Onsager's bound for 62 line charges in an anisotropic harmonic trap

62 classical line charges (or point vortices) move in a plane: 50 of kind A (charge q = 1) and 12 of kind B (charge q = 13). A pair at distance r has the energy −qq′ ln r, and the trap gives each particle q(x² + 16y²)/2. Enclose the lowest energy E₀.

Bounds are rounded outwards (lower ones down, upper ones up). Gaps come from the printed bounds.

Onsager's idea is to smear each charge over a disc of radius a. By Newton's theorem that can only lower the repulsions, and it adds the self-energy q²(1/8 − ½ ln a). The result is a charged fluid, whose energy is convex in its density, so it can't lie below the fluid's equilibrium.

The fluid. A uniform ellipse with charge Q = 206 and semi-axes X, Y has the inner field 2Q(x/X, y/Y)/(X + Y). To cancel the trap it needs X(X + Y) = 412 and Y(X + Y) = 103/4. So (X + Y)² = 1751/4, X = 19.6917 and Y = 1.2307. Its energy is Q²[3/8 − ½ ln((X + Y)/2)] = 42436[3/8 − ¼ ln(1751/16)] = −33899.5.

Smearing also raises a particle's trap energy by (17/8)qa². The two costs are least at a² = (2/17)q, when the disc has the fluid's density, and then total q²(3/8 − ½ ln a). The table uses the unrounded a.
kind | a | cost each | cost in all
A | 0.343 | 0.91002 | 45.5
B | 1.2367 | 45.42369 | 545.1
Subtracting 590.6 gives E₀ ≥ −34490.1.

The best of 300 numerical descents gives −34490.1 ≤ E₀ ≤ −34456.7. Smearing adds 61.12 to each of its second moments Σqx², which the table compares with the fluid's.
axis | fluid's edge | farthest particle | fluid's moment | crystal's | smeared crystal's
x | 19.69 | 19.01 | 19970 | 19772 | 19833
y | 1.23 | 1.00 | 78.01 | 25.44 | 86.56

Overlapping discs account for 0.5% of the gap (uncertified, from unrounded values): 36 AA pairs within 0.69, the closest at 0.53 (0.2%); 41 AB pairs within 1.58, the closest at 1.43 (0.2%) and 2 BB pairs within 2.47, the closest at 2.30 (0.1%). The rest is the smeared crystal's energy above the fluid's. Relative to Σq² = 2078, the gap is 1.6%. Other shapes, each at its best size, do no better:
smearing | lower bound | gap
hollow rings | −34591 | 6.5%
Gaussian clouds | −34530.3 | 3.5%
discs of one radius, 1.089 | −34590 | 6.4%